H₄³⁺ as a square: a lower bound from the local energy, built term by term

An electron moves around these fixed nuclei, with positions (x, y, z) in bohr:
  1: charge 1 at (1.2, 1.2, 0)
  2: charge 1 at (−1.2, 1.2, 0)
  3: charge 1 at (−1.2, −1.2, 0)
  4: charge 1 at (1.2, −1.2, 0)
E is the ground-state energy. In atomic units, without the constant repulsion between the nuclei, H = −∇²/2 + V, where V is the sum over the nuclei of −(charge)/(distance from the nucleus). Write Δ for ∇².
A variational calculation with many Gaussians gives E ≈ −1.8793 (computed). The task is to prove a lower bound without a basis set.

Terms that are alike share a coefficient, and are written as sums:
  Σ is over all the nuclei
  Σ_K is over the pairs (1, 2), (1, 4), (2, 3) and (3, 4), 2.4 apart
  Σ_L is over the pairs (1, 3) and (2, 4), 3.4 apart
  Σ_T is over the triples (1, 2, 3), (1, 4, 3), (2, 1, 4) and (2, 3, 4)
Inside a sum, a, b and d are the electron's distances from the first, second and third nucleus. So |∇a| = 1 and Δa = 2/a, and c = ∇a·∇b is the cosine of the angle between the directions to the two nuclei. Also r² = x² + y² + z².

The local energy of φ = exp(−S) is
  W = Hφ/φ = V + ΔS/2 − |∇S|²/2.
For any state ψ, integration by parts gives ⟨ψ|H − W|ψ⟩ = ∫|∇ψ − ψ∇φ/φ|²/2 ≥ 0, so E ≥ inf W (Barta's inequality). Here S must be finite inside the region. It may have cusps, but no kink across a surface, which would add a delta function to W. W is concave in the coefficients of S, so optimizing them is a convex problem with one constraint for each configuration, and only a few constraints are active. Adding a multiple of f to S changes W at the rate Δf/2 − ∇S·∇f. It can raise the best bound by at most its coefficient times the sum of these rates, weighted by the active constraints' Lagrange multipliers. Limits are for ε → 0⁺. Where W diverges, the constraint is that its leading coefficient is not negative, and the rates are those of that coefficient. The rates use the printed coefficients. Multipliers and optimized values are only computed. The multipliers add up to 1, apart from those where W diverges, and negligible ones are left out. “Proved” means that W ≥ the bound was verified for all configurations by interval arithmetic on boxes, with 1/r as a coordinate far away, and with each pole bounded through its coefficient. Proved bounds are rounded down, and the gaps and their percentages come from the bounds and E as printed.

Start with S = α Σ(a), a product of orbitals on all the nuclei. W's poles at the nuclei must not be negative, so α ≥ 1. But far away all the ∇a are parallel, so |∇S|² tends to at least 16, and the best bound is only −8. S needs each cusp only near its own nucleus.

Each new term comes from a scan of simple ones, with additive constants sized from the variational calculation. Every candidate in turn is added, with all the coefficients roughly optimized, and one is picked by how close its bound comes to the computed E, with a penalty for a long formula. The other candidates shown are sampled afterwards, favouring those that gain, but leaving out any that beat it or nearly tie. Pairs of the candidates shown are tried too, though some may be skipped. A pair is kept only if it looks clearly better than those tried that include the term picked and have no tiny coefficient. The search also tries dropping a term that it added earlier, or changing any additive constant in it. These tries are reported only when they are adopted.

Round 1. About 90 candidates are tried for a term βf, including these:
  f = ln(Σ(exp(−2a))), for which, with m for the sum, ∇m = Σ((−2 exp(−2a))∇a), Δm = Σ((4 − 4/a) exp(−2a)) and Δf = Δm/m − |∇m|²/m².
  f = Σ(ln(5 + a²)), Δf = Σ(6/(5 + a²) − 4a²/(5 + a²)²).
  f = ln(Σ(exp(−0.8a))), for which, with m for the sum, ∇m = Σ((−0.8 exp(−0.8a))∇a), Δm = Σ((0.64 − 1.6/a) exp(−0.8a)) and Δf = Δm/m − |∇m|²/m².
  f = Σ_L(ab/(0.5 + a + b)), Δf = Σ_L(2a/(b(0.5 + a + b)) + 2b/(a(0.5 + a + b)) + 2c/(0.5 + a + b) − 2a(2 + c)/(0.5 + a + b)² − 2b(2 + c)/(0.5 + a + b)² + 4ab(1 + c)/(0.5 + a + b)³).
  f = Σ_L(ab/(1 + a + b)), Δf = Σ_L(2a/(b(1 + a + b)) + 2b/(a(1 + a + b)) + 2c/(1 + a + b) − 2a(2 + c)/(1 + a + b)² − 2b(2 + c)/(1 + a + b)² + 4ab(1 + c)/(1 + a + b)³).
With all the coefficients optimized again:
  f | best β | bound
  ln(Σ(exp(−2a))) | −0.40 | −2.16
  Σ(ln(5 + a²)) | no gain (meaning under about 1% of what is left to gain)
  ln(Σ(exp(−0.8a))) | −1.6 | −1.94
  Σ_L(ab/(0.5 + a + b)) | 1.4 | −2.22
  Σ_L(ab/(1 + a + b)) | 1.5 | −2.20
Keep ln(Σ(exp(−0.8a))), so that S = α Σ(a) + β ln(Σ(exp(−0.8a))).
With β = −1.64 and α = 0.074, E ≥ −1.94 is proved, which leaves a gap of 0.061 to the computed E.
At the optimum, the active constraints are:
  (1) (0, 0, 0.77), 1.9 from nuclei 1, 2, 3 and 4: multiplier 0.69
  (2) (1.53, 1.53, 0), 0.47 from nucleus 1: multiplier 0.31

Round 2. About 90 candidates are tried for a term γf, including these:
  f = ln(Σ(1/(0.5 + a)⁴)), for which, with m for the sum, ∇m = Σ((−4/(0.5 + a)⁵)∇a), Δm = Σ(20/(0.5 + a)⁶ − 8/(a(0.5 + a)⁵)) and Δf = Δm/m − |∇m|²/m².
  f = ln(Σ(1/(5 + a)⁴)), for which, with m for the sum, ∇m = Σ((−4/(5 + a)⁵)∇a), Δm = Σ(20/(5 + a)⁶ − 8/(a(5 + a)⁵)) and Δf = Δm/m − |∇m|²/m².
  f = Σ(a²/(5 + a)), Δf = Σ(6/(5 + a) − 6a/(5 + a)² + 2a²/(5 + a)³).
  f = √(5 + r²), Δf = 3/√(5 + r²) − r²/((5 + r²)√(5 + r²)).
With all the coefficients optimized again:
  f | rates at (1), (2) | weighted sum | best γ | bound
  ln(Σ(1/(0.5 + a)⁴)) | 1.1, −0.35 | 0.65 | 0.0080 | −1.935
  ln(Σ(1/(5 + a)⁴)) | 0.031, −0.023 | 0.014 | 0.33 | −1.936
  Σ(a²/(5 + a)) | 0.80, −1.4 | 0.12 | 0.15 | −1.928
  √(5 + r²) | 0.40, −0.65 | 0.075 | 0.72 | −1.894
Keep √(5 + r²), so that S = α Σ(a) + β ln(Σ(exp(−0.8a))) + γ√(5 + r²).
With γ = 0.72, β = −1.96 and α = −0.1332, E ≥ −1.8941 is proved, which leaves a gap of 0.015.
At the optimum, the active constraints are:
  (1) (0, 1, 0), 1.2 from nuclei 1 and 2: multiplier 0.6
  (2) (1.7, 1.7, 0), 0.71 from nucleus 1: multiplier 0.33
  (3) (0, 0, 1.8), 2.5 from nuclei 1, 2, 3 and 4: multiplier 0.07

Round 3. About 80 candidates are tried for a term δf, including these:
  f = Σ_K(ab/(a + b)), Δf = Σ_K(2a/(b(a + b)) + 2b/(a(a + b)) + 2c/(a + b) − 2a(2 + c)/(a + b)² − 2b(2 + c)/(a + b)² + 4ab(1 + c)/(a + b)³).
  f = Σ_K(ln(a² + b²)), Δf = Σ_K(12/(a² + b²) − 4a²/(a² + b²)² − 4b²/(a² + b²)² − 8abc/(a² + b²)²).
  f = Σ_L(1/(a² + b²)), Δf = Σ_L(−12/(a² + b²)² + 8a²/(a² + b²)³ + 8b²/(a² + b²)³ + 16abc/(a² + b²)³).
  f = Σ_T(ln(a + b + d)).
  f = ln(Σ(1/(0.5 + a)⁴)).
  f = Σ_L(ln(2 + ab)), Δf = Σ_L(2a/(b(2 + ab)) + 2b/(a(2 + ab)) + 2c/(2 + ab) − a²/(2 + ab)² − b²/(2 + ab)² − 2abc/(2 + ab)²).
  f = Σ_L(1/(a + b)), Δf = Σ_L(−2/(a(a + b)²) − 2/(b(a + b)²) + 4(1 + c)/(a + b)³).
With all the coefficients optimized again:
  f | rates at (1), (2), (3) | weighted sum | best δ | bound
  Σ_K(ab/(a + b)) | 0.66, −1.6, −1.1 | −0.21 | −0.019 | −1.8916
  Σ_K(ln(a² + b²)) | 2.7, −2.8, −1.9 | 0.56 | 0.011 | −1.8914
  Σ_L(1/(a² + b²)) | −0.094, 0.095, 0.092 | −0.019 | no gain
  Σ_T(ln(a + b + d)) | 1.03, −1.47, −0.954 | 0.066 | no gain
  ln(Σ(1/(0.5 + a)⁴)) | 1.3, 1.9, 1.3 | 1.5 | 0.0027 | −1.8903
  Σ_L(ln(2 + ab)) | 0.536, −1.15, −0.758 | −0.11 | −0.019 | −1.8924
  Σ_L(1/(a + b)) | −0.118, 0.164, 0.112 | −0.0088 | no gain
Keep ln(Σ(1/(0.5 + a)⁴)), so that S = α Σ(a) + β ln(Σ(exp(−0.8a))) + γ√(5 + r²) + δ ln(Σ(1/(0.5 + a)⁴)).
With δ = 0.0027, γ = 0.73, β = −1.97 and α = −0.1366, E ≥ −1.8908 is proved, which leaves a gap of 0.012.
At the optimum, the active constraints are:
  (1) (0.9, 0, 0), 1.2 from nuclei 1 and 4: multiplier 0.48
  (2) (0, 0, 1.9), 2.5 from nuclei 1, 2, 3 and 4: multiplier 0.35
  (3) (1.55, 1.55, 0), 0.49 from nucleus 1: multiplier 0.17
  (4) (1.2 + ε, 1.2, 0), on nucleus 1: εW → α − 0.588β − 7.98δ − 1 (to three digits), multiplier 0.13

Round 4. About 70 candidates are tried for a term ηf, including these:
  f = Σ_T(abd/(a + b + d)³).
  f = Σ_K((a − b)⁴), Δf = Σ_K(8(a − b)³/a − 8(a − b)³/b + 24(1 − c)(a − b)²).
  f = ln(Σ(exp(−2a))).
  f = Σ_T(abd/(a + b + d)²).
With all the coefficients optimized again:
  f | rates at (1), (2), (3), (4) | weighted sum | best η | bound
  Σ_T(abd/(a + b + d)³) | −0.0285, −0.0135, 0.00178, 0.136 | −0.00042 | no gain
  Σ_K((a − b)⁴) | 16, 0, −99, −110 | −23 | −0.00027 | −1.8845
  ln(Σ(exp(−2a))) | 0.35, 1.9, −0.94, −2.0 | 0.41 | 0.012 | −1.8875
  Σ_T(abd/(a + b + d)²) | 0.053, −0.34, 0.011, 0.74 | 0.0045 | no gain
Keep Σ_K((a − b)⁴), so that S = α Σ(a) + β ln(Σ(exp(−0.8a))) + γ√(5 + r²) + δ ln(Σ(1/(0.5 + a)⁴)) + η Σ_K((a − b)⁴).
With η = −0.00028, δ = 0.0054, γ = 0.7, β = −1.927 and α = −0.1215, E ≥ −1.8846 is proved, which leaves a gap of 0.0053.
At the optimum, the active constraints are:
  (1) (0.96, 0.28, 0), 0.95 from nucleus 1: multiplier 0.47
  (2) (1.5, 1.5, 0.7), 0.82 from nucleus 1: multiplier 0.36
  (3) (0, 0, 1.9), 2.5 from nuclei 1, 2, 3 and 4: multiplier 0.17
  (4) (1.2 + ε, 1.2, 0), on nucleus 1: εW → α − 0.588β − 7.98δ − 111η − 1 (to three digits), multiplier 0.13

Round 5. About 60 candidates are tried for a term ζf, including these:
  f = Σ_K(1/(a² + b²)), Δf = Σ_K(−12/(a² + b²)² + 8a²/(a² + b²)³ + 8b²/(a² + b²)³ + 16abc/(a² + b²)³).
  f = Σ_L(1/(a² + b²)).
  f = Σ_L(ln(0.5 + ab)), Δf = Σ_L(2a/(b(0.5 + ab)) + 2b/(a(0.5 + ab)) + 2c/(0.5 + ab) − a²/(0.5 + ab)² − b²/(0.5 + ab)² − 2abc/(0.5 + ab)²).
  f = Σ(a²/(5 + a)).
  f = Σ_K(ln(a² + b²)).
  f = Σ_T(abd/(a + b + d)²).
With all the coefficients optimized again:
  f | rates at (1), (2), (3), (4) | weighted sum | best ζ | bound
  Σ_K(1/(a² + b²)) | −0.57, 0.26, 0.23, 0 | −0.14 | −0.0076 | −1.8836
  Σ_L(1/(a² + b²)) | −0.108, 0.0851, 0.0930, 0 | −0.0043 | no gain
  Σ_L(ln(0.5 + ab)) | 0.76, −1.5, −1.0, 6.8 | 0.53 | 0.0024 | −1.8837
  Σ(a²/(5 + a)) | 1.21, −1.19, −0.954, 0 | −0.022 | no gain
  Σ_K(ln(a² + b²)) | 2.75, −2.17, −2.00, 0 | 0.17 | 0.0040 | −1.8840
  Σ_T(abd/(a + b + d)²) | 0.108, −0.293, −0.338, 0.735 | −0.017 | −0.028 | −1.8843
Keep Σ_K(1/(a² + b²)), so that S = α Σ(a) + β ln(Σ(exp(−0.8a))) + γ√(5 + r²) + δ ln(Σ(1/(0.5 + a)⁴)) + η Σ_K((a − b)⁴) + ζ Σ_K(1/(a² + b²)).
With ζ = −0.008, η = −0.00027, δ = 0.0049, γ = 0.73, β = −1.939 and α = −0.1312, E ≥ −1.8837 is proved, which leaves a gap of 0.0044.

In all, S = −0.1312 Σ(a) − 1.939 ln(Σ(exp(−0.8a))) + 0.73√(5 + r²) + 0.0049 ln(Σ(1/(0.5 + a)⁴)) − 0.00027 Σ_K((a − b)⁴) − 0.008 Σ_K(1/(a² + b²))
gives E ≥ −1.8837. The gap is 0.23% of the binding energy, −E.